Casimir bounds for a Heisenberg magnet on a graph of five sites and eight bonds

Site i has spin sᵢ and spin vector Sᵢ (ħ = 1). Enclose the lowest eigenvalue E₀ of
  (a) H = 4S₁·S₂ + 4S₁·S₃ + S₂·S₃ + 4S₂·S₄ + S₂·S₅ + 4S₃·S₄ + S₃·S₅ + 2S₄·S₅, with all spins 3/2
  (b) H = 4S₁·S₂ + 4S₁·S₃ + 4S₂·S₃ + 4S₂·S₄ + 4S₂·S₅ + 4S₃·S₄ + 4S₃·S₅ + S₄·S₅, with spin 3/2 on sites 1, 2 and 3; 1/2 on sites 4 and 5
  (c) H = 4S₁·S₂ + 4S₁·S₃ + S₂·S₃ + S₂·S₄ + S₂·S₅ + S₃·S₄ + S₃·S₅ + 4S₄·S₅, with all spins 1

(a) Giving each term its own lowest eigenvalue, E₀ ≥ −315/4. Larger blocks can do better, and the addition of angular momenta solves some of them.

If the spins of two groups of sites add up to p ≥ q, the scalar product of their spin vectors is at least −q(p + 1). Allowing stars (a site with some of its neighbours), write H as the sum of the left sides in
  2S₁·(S₂ + S₃) ≥ −2·(3/2)·4 = −12
  S₂·(S₁ + S₄) ≥ −(3/2)·4 = −6
  S₂·(S₁ + S₃ + S₄ + S₅) ≥ −(3/2)·7 = −21/2
  S₃·(S₁ + S₄) ≥ −6
  S₃·(S₁ + S₄ + S₅) ≥ −(3/2)·(11/2) = −33/4
  2S₄·(S₂ + S₃ + S₅) ≥ −2·(3/2)·(11/2) = −33/2
The shared terms add up: 2 + 1 + 1 = 4 for S₁·S₂, S₁·S₃; 1 + 1 + 2 = 4 for S₂·S₄, S₃·S₄. So E₀ ≥ −237/4 = −59.25.

Over all pairs of a group with total spin S, Σ Sᵢ·Sⱼ = [S(S+1) − Σ sᵢ(sᵢ+1)]/2. Allowing fully connected groups, write H as the sum of the left sides in
  2S₁·(S₂ + S₃) ≥ −12
  2S₂·(S₁ + S₄) ≥ −12
  2S₃·(S₁ + S₄) ≥ −12
  S₄·(S₂ + S₃ + S₅) ≥ −33/4
  S₂·S₃ + S₂·S₄ + S₂·S₅ + S₃·S₄ + S₃·S₅ + S₄·S₅ ≥ (0 − 4·(15/4))/2 = −15/2
Here 2 + 2 = 4 for S₁·S₂, S₁·S₃; 2 + 1 + 1 = 4 for S₂·S₄, S₃·S₄; 1 + 1 = 2 for S₄·S₅. So E₀ ≥ −207/4 = −51.75. Allowing bipartite blocks (two groups with every bond between them) gains nothing.

For an upper bound, take the state with
  S₁ + S₄ (spin 3) and S₂ + S₃ (spin 3) coupled to spin 0, with scalar product −12
  S₅ᶻ = 3/2
In a group of sites at its largest spin p, Sᵢ acts as sᵢ/p times the group's spin, and an inner bond gives sᵢsⱼ. A bond between separate factors of the state gives ⟨Sᵢᶻ⟩⟨Sⱼᶻ⟩. This gives ⟨H⟩ = 4·(−3) + 4·(−3) + 9/4 + 4·(−3) + 4·(−3) = −183/4 = −45.75.

Hence −51.75 ≤ E₀ ≤ −45.75, a gap of 13% of the trial energy's depth below the spectrum's mean (at 0). Numerically (uncertified) E₀ ≈ −46.0070, so the lower bound has 96% of the slack.

(b) Term by term, E₀ ≥ −263/4.

Allowing stars, write H as the sum of the left sides in
  2S₁·(S₂ + S₃) ≥ −12
  2S₂·(S₁ + S₃ + S₄ + S₅) ≥ −2·(3/2)·5 = −15
  2S₃·(S₁ + S₂ + S₄ + S₅) ≥ −15
  S₄·(S₂ + S₃) ≥ −(1/2)·4 = −2
  S₄·(S₂ + S₃ + S₅) ≥ −(1/2)·(9/2) = −9/4
  2S₅·(S₂ + S₃) ≥ −2·(1/2)·4 = −4
Here 2 + 2 = 4 for S₁·S₂, S₁·S₃, S₂·S₃, S₂·S₅, S₃·S₅; 2 + 1 + 1 = 4 for S₂·S₄, S₃·S₄. So E₀ ≥ −201/4 = −50.25.

Allowing fully connected groups, write H as the sum of the left sides in
  4S₄·(S₂ + S₃) ≥ −4·(1/2)·4 = −8
  3S₅·(S₂ + S₃) ≥ −3·(1/2)·4 = −6
  S₅·(S₂ + S₃ + S₄) ≥ −9/4
  4[S₁·S₂ + S₁·S₃ + S₂·S₃] ≥ 4(3/4 − 3·(15/4))/2 = −21
Here 3 + 1 = 4 for S₂·S₅, S₃·S₅. So E₀ ≥ −149/4 = −37.25. Allowing bipartite blocks gains nothing.

For an upper bound, take the state with
  S₁ + S₄ + S₅ (spin 5/2) and S₂ + S₃ (spin 3) coupled to spin 1/2 up, with scalar product −10 and ⟨S₁ᶻ⟩ = −1/2, ⟨S₂ᶻ⟩ = ⟨S₃ᶻ⟩ = 2/3, ⟨S₄ᶻ⟩ = ⟨S₅ᶻ⟩ = −1/6
The moments follow from a rule: if spins p and q are coupled to total spin S with Sᶻ = S, the first has the mean z component [S(S+1) + p(p+1) − q(q+1)]/(2S + 2). This gives ⟨H⟩ = 4·(−3) + 4·(−3) + 4·(9/4) + 4·(−1) + 4·(−1) + 4·(−1) + 4·(−1) + 1/4 = −123/4 = −30.75.

Hence −37.25 ≤ E₀ ≤ −30.75, a gap of 21% of the trial energy's depth below the spectrum's mean (at 0). Numerically E₀ ≈ −30.7500, so the lower bound has all of the slack.

(c) Term by term, E₀ ≥ −34.

Allowing stars, write H as the sum of the left sides in
  3S₄·S₅ ≥ −3·1·2 = −6
  (7/2)S₁·(S₂ + S₃) ≥ −(7/2)·1·3 = −21/2
  (1/2)S₂·(S₁ + S₃ + S₄ + S₅) ≥ −(1/2)·1·5 = −5/2
  (1/2)S₃·(S₁ + S₂ + S₄ + S₅) ≥ −5/2
  (1/2)S₄·(S₂ + S₃ + S₅) ≥ −(1/2)·1·4 = −2
  (1/2)S₅·(S₂ + S₃ + S₄) ≥ −2
Here 3 + 1/2 + 1/2 = 4 for S₄·S₅; 7/2 + 1/2 = 4 for S₁·S₂, S₁·S₃; 1/2 + 1/2 = 1 for S₂·S₃, S₂·S₄, S₂·S₅, S₃·S₄, S₃·S₅. So E₀ ≥ −51/2 = −25.5.

Allowing fully connected groups, write H as the sum of the left sides in
  3S₄·S₅ ≥ −6
  4S₁·(S₂ + S₃) ≥ −4·1·3 = −12
  S₂·S₃ + S₂·S₄ + S₂·S₅ + S₃·S₄ + S₃·S₅ + S₄·S₅ ≥ (0 − 4·2)/2 = −4
Here 3 + 1 = 4 for S₄·S₅. So E₀ ≥ −22. Allowing bipartite blocks gains nothing.

For an upper bound, take the state with
  S₁ and S₂ + S₃ (spin 2) coupled to spin 1 up, with scalar product −3 and ⟨S₁ᶻ⟩ = −1/2, ⟨S₂ᶻ⟩ = ⟨S₃ᶻ⟩ = 3/4
  the singlet S₄·S₅ = −2
This gives ⟨H⟩ = 4·(−3/2) + 4·(−3/2) + 1 + 4·(−2) = −19.

Hence −22 ≤ E₀ ≤ −19, a gap of 16% of the trial energy's depth below the spectrum's mean (at 0). Numerically E₀ ≈ −19.0000, so the lower bound has all of the slack.